Cutting the dianion of [7]circulene into fragments: lower bounds in the Hubbard model

The neutral parent is C₂₈H₁₄, with the SMILES C1=CC2=CC=C3C=CC4=C5C3=C2C2=C3C(=CC=C12)C=CC1=C3C5=C(C=C1)C=C4. Its 28 carbons, numbered in that order, have one π orbital each, and the 35 bonds are 1–2–…–18, 19–20–…–26, 27–28, 1–18, 3–12, 6–11, 9–28, 10–23, 13–18, 14–22, 15–19, 21–26 and 24–27. The Hamiltonian is H = −t Σ hᵢⱼ + U Σ nᵢ↑nᵢ↓, where hᵢⱼ = Σσ (c†ᵢσ cⱼσ + h.c.) hops along a bond. Here t = 1 and U = 4, so energies are in units of t.

We bound E₀, the lowest energy of this finite lattice model with 30 π electrons, using interacting pieces of at most seven atoms.

Bounds are rounded outwards (lower ones down, upper ones up, after a tiny safety margin that can shift even round values). Gaps and percentages come from the printed numbers.

From above, the best determinant found, which breaks spin symmetry with |n↑ − n↓| up to 0.77, gives −9.606 and a matrix-product state of bond dimension 300 gives E₀ ≤ −13.113, with a hopping energy of −32.3. For a lower bound, put xᵢ = nᵢ − 1 and qᵢ = xᵢ²/2. Since Σxᵢ = 2, the on-site terms equal 4Σqᵢ + 4, and any multiple μ(Σxᵢ − 2) can be subtracted. If H is cut into pieces, E₀ is at least the sum of their lowest eigenvalues, each taken over all electron numbers N and spins S (Anderson's bound).

Start with the connected triples. Each term is shared equally among those of the 56 pieces that contain it. Here μ = 1.2, which leaves a constant of 6.4. Like pieces share a row.

piece | how many | N, S | energy ≥
−0.5h₁₂ − (1/3)h₂₃ + q₁ + q₂ + (4/7)q₃ − 0.3(x₁ + x₂) − (6/35)x₃ | 14 | 4, 0 | −0.781
−(1/3)h₁,₁₈ − 0.25h₁₃,₁₈ + q₁ + (4/9)q₁₃ + (4/7)q₁₈ − 0.3x₁ − (2/15)x₁₃ − (6/35)x₁₈ | 14 | 4, 0 | −0.526
−(1/3)(h₁,₁₈ + h₁₇,₁₈) + q₁ + q₁₇ + (4/7)q₁₈ − 0.3(x₁ + x₁₇) − (6/35)x₁₈ | 7 | 4, 0 | −0.569
−0.25(h₃,₁₂ + h₁₁,₁₂) + (4/7)q₃ + (4/9)(q₁₁ + q₁₂) − (6/35)x₃ − (2/15)(x₁₁ + x₁₂) | 14 | 4, 0 | −0.478
−0.25(h₁₀,₁₁ + h₁₁,₁₂) + (4/9)(q₁₀ + q₁₁ + q₁₂) − (2/15)(x₁₀ + x₁₁ + x₁₂) | 7 | 4, 0 | −0.493

So E₀ ≥ 6.4 − 14×0.781 − 14×0.526 − 7×0.569 − 14×0.478 − 7×0.493 = −26.024. The pieces' ground states disagree: ⟨h₁,₁₈⟩ is 1.19 in {1, 2, 18} but 1.39 in {1, 13, 18} (the symmetry-averaged trial state has 0.87), and ⟨q₃⟩ is 0.206 in {2, 3, 12} but 0.294 in {3, 4, 5} (the trial state has 0.148). Moving a little of a term to the piece where it contributes the higher energy raises the sum.

The next table tunes the shares, then adds a free-electron piece that spans the whole graph (its minimum is −Σ|one-electron levels|), and then lets overlapping pieces trade terms Sᵢ·Sⱼ, xᵢxⱼ and longer hops that cancel in the sum. Each entry has its own tuned μ.

pieces | how many | atoms in each | equal | tuned | free piece | trades | gap/hopping energy | seconds
bonds | 35 | 2 | −38.81 | −38.50 | −26.31 | −26.31 | 41% | 1.4
stars (an atom and its neighbours) | 28 | 3–4 | −21.35 | −19.14 | −19.14 | −18.82 | 18% | 2.1
connected triples | 56 | 3 | −25.41 | −23.87 | −22.07 | −21.21 | 25% | 2.5
hexagons and heptagons | 8 | 6–7 | −18.94 | −18.76 | −18.54 | −18.16 | 16% | 92
connected sets of four | 105 | 4 | −24.61 | −18.55 | −18.55 | −17.99 | 15% | 11
bonds with all their neighbours | 35 | 4–6 | −20.92 | −17.81 | −17.81 | −16.76 | 11% | 33

For the bonds with all their neighbours, the three steps remove 40%, 0% and 13% of the equal shares' gap. The connected sets of four end above the hexagons and heptagons, although the latter have up to seven atoms.

Here is a whole certificate on the bonds with all their neighbours, with the shares from the column “tuned” rounded. Here μ = 0.83, which leaves a constant of 5.66. Copies are images under the symmetries of H. A piece's slack is its mean in the symmetry-averaged trial state less its bound.

piece | copies | N, S | energy ≥ | slack
−0.21h₁₂ − 0.46h₂₃ − 0.29h₃₄ − 0.27h₃,₁₂ + 0.25q₁ + 1.48q₂ + 1.67q₃ + 0.33q₄ + 0.21q₁₂ − 0.15x₁ − 0.3x₂ − 0.29x₃ − 0.06x₄ − 0.05x₁₂ | 14 | 5, 1/2 | −0.812 | 0.141
−0.58h₁₂ − 0.25(h₁,₁₈ + h₂₃) + 1.94(q₁ + q₂) + 0.18(q₃ + q₁₈) − 0.32(x₁ + x₂) − 0.09(x₃ + x₁₈) | 7 | 4, 0 | −0.760 | 0.135
0.02q₁₃ − 0.01x₁₃ + 0.01x₁₈ | 7 | 1, 1/2 or 2, 0 | −0.011 | 0.014
−0.23(h₃,₁₂ + h₆,₁₁) − 0.24(h₁₀,₁₁ + h₁₂,₁₃) − 0.52h₁₁,₁₂ + 0.15(q₃ + q₆) + 0.17(q₁₀ + q₁₃) + 1.61(q₁₁ + q₁₂) − 0.04(x₃ + x₆) − 0.05(x₁₀ + x₁₃) − 0.31(x₁₁ + x₁₂) | 7 | 8, 0 | −0.979 | 0.260

So E₀ ≥ 5.66 − 14×0.812 − 7×0.760 − 7×0.011 − 7×0.979 = −17.958. The slacks of all copies add up to 4.837, which is this certificate's gap up to rounding, and 41% of that lies in the piece on {1, 2, 3, 4, 12} and its images. The best entry in the table of all the cuts gives −16.76 ≤ E₀ ≤ −13.113.